The best shape of cluster for the Kondo lattice model on the sawtooth chain at n = 1

Spin-½ electrons move on an infinite one-dimensional lattice with sites A and B in each cell. Each site i also has a localized spin ½, labelled i′. Each cell's bonds, with the far end's cell offset in brackets, are of two types:
  α (base): A–A(1), with t = 1
  β (teeth): A–B, B–A(1), with t = 1.4
Coordination numbers are 4 for A, and 2 for B.

  H = −Σ_bonds t T_ij + Σ_sites J_K S_i·S_i′,

with T_ij = Σ_σ (c†_iσ c_jσ + h.c.), n_i = n_i↑ + n_i↓ and S_i the spin at i. Here J_K = 3. There is n = 1 electron per site, and e is the ground-state energy per site.

Which of these clusters of four sites gives the highest lower bound on e? Sites are named by position, so B1 is site B of cell 1.
  (a) A0 A1 A2 B2
  (b) B0 A1 A2 B2
  (c) A0 B0 A1 A2
  (d) A0 B0 A1 B1

Bounds are rounded outwards (lower ones down, upper ones up). Gaps come from the printed numbers.

Averaging a ground state over the lattice's symmetries keeps its energy and gives equivalent terms equal means. So if a cluster operator h has the same total coefficient, for each type of term, as one cell of H − μ Σ n_i, then 2e − 2μ = ⟨h⟩, which is at least the lowest level λ of h over all sectors of particle number and Sᶻ. Each bound has its own best μ, and a cluster's means refer to a mixture of the lowest states of h with the right density. A cell has one α bond and two β bonds, so with the sites numbered as listed, equal weights are:
cluster | bonds | shape | weight of a bond (α, β) | of a site (A, B)
(a) | α 12 23, β 34 | path | 1/2, 2 | 1/3, 1
(b) | α 23, β 12 34 | path | 1, 1 | 1/2, 1/2
(c) | α 13 34, β 12 23 | triangle, one dangling site | 1/2, 1 | 1/3, 1
(d) | α 13, β 12 23 34 | triangle, one dangling site | 1, 2/3 | 1/2, 1/2

Upper bounds come from trial states. Uncorrelated sites, filled at random so as to minimize just the on-site terms, have energy −2.25. A Fermi sea among frozen local spins (hardly any net spin) gives e ≤ −2.0938. Matrix-product states of bond dimension 16 and 40 give e ≤ −2.8018 and −2.8039. A gap is the distance from a lower bound to −2.8039, relative to the energy −2.25 + 2.8039 = 0.5539 gained over the uncorrelated sites.

Each bound is at its best μ. N lists the particle numbers in one optimal mixture, with uncertified probabilities.
cluster | equal weights | optimized weights | gap | N | seconds
(a) | −3.8744 | −3.4891 | 124% | 4 | 0.5
(b) | −3.4634 | −3.4634 | 119% | 4 | 0.1
(c) | −3.0990 | −2.9876 | 33% | 3 (0.02), 4 (0.98) | 0.5
(d) | −3.0532 | −2.9461 | 26% | 4 | 0.5

Cluster (d) is best either way. Here a cluster with more bonds always gives the better optimized bound. Reweighting helps (a) most, by 0.3853.

The weights of (a), at μ = 0, round to
  h = −0.01 T_12 − 0.99 T_23 − 2.8 T_34 + 0.01 S_2·S_2′ + 2.99 S_3·S_3′ + 3 S_4·S_4′.
With 0, 1, 2, … electrons the lowest levels are about 0.00, −4.64, −6.90, −6.979, −6.979, −6.979, −6.90, −4.64, 0.00. The proved minimum gives e ≥ −6.9790/2 = −3.4895. A separate certificate, not shown, has less rounded coefficients, and its own minimum over all particle numbers gives −3.4891.

The weights of (c), at μ = 0.39, round to
  h = −0.64 T_13 − 0.36 T_34 − 1.06 T_12 − 1.74 T_23 + 0.29 S_1·S_1′ + 2.71 S_3·S_3′ + 3 S_2·S_2′ − 0.29 n_1 − 0.1 n_3 − 0.39 n_2.
The levels are about 0.00, −4.13, −6.37, −6.755, −6.755, −6.749, −6.64, −4.85, −1.56. The proved minimum gives e ≥ [−6.7552 + 0.39 × 2]/2 = −2.9876.

For (d), at μ = 0.06, h is the sum over rows of the coefficient times the average of the operators.
operators | equal share | mean at equal shares (uncertified) | optimized coefficient, rounded
T_ij on β bonds, total −2.8:
  T_12 | 1/3 | 0.81 | −0.86
  T_23 | 1/3 | 0.68 | −1.4
  T_34 | 1/3 | 0.89 | −0.54
S_i·S_i′ on A, total 3:
  S_1·S_1′ | 1/2 | −0.52 | 0.13
  S_3·S_3′ | 1/2 | −0.42 | 2.87
S_i·S_i′ on B, total 3:
  S_2·S_2′ | 1/2 | −0.54 | 3
  S_4·S_4′ | 1/2 | −0.60 | 0
n_i on A, total −0.06:
  n_1 | 1/2 | 0.98 | −0.13
  n_3 | 1/2 | 0.99 | 0.07
n_i on B, total −0.06:
  n_2 | 1/2 | 0.99 | −0.07
  n_4 | 1/2 | 1.03 | 0.01
The terms that leave no choice add −T_13.
The levels are about 0.00, −3.71, −5.82, −6.011, −6.012, −6.000, −5.75, −3.55, −0.24. The proved minimum gives e ≥ [−6.0123 + 0.06 × 2]/2 ≥ −2.9462. A separate certificate with less rounded coefficients gives −2.9461. Equal weights let ⟨T_34⟩ exceed ⟨T_23⟩ by 0.21, and the optimum brings both to about 0.63.

The gap 0.1422 of (d) splits among the terms of H by the difference of their uncertified means:
term | coefficient per site | mean in the bound | in the best trial state | part of the gap
T_ij on α bonds | −0.5 | 0.944 | 0.389 | 0.278
T_ij on β bonds | −1.4 | 0.632 | 0.634 | −0.003
S_i·S_i′ on A | 1.5 | −0.462 | −0.547 | −0.128
S_i·S_i′ on B | 1.5 | −0.598 | −0.601 | −0.005

Two shapes can share H, each adding its own λ. Pairing (d) with (c) gives −2.9305, and pairing it with (a) or (b) gains nothing at this precision.

Result: −2.9305 ≤ e ≤ −2.8039, a gap of 23%. The lower bound comes from pairing (d) with (c), by a separate certificate that is not shown.

With J_K set to zero, the optimized bounds become (a) −2.9733, (b) −2.9733, (c) −1.9846 and (d) −1.9867, so now (c) is best.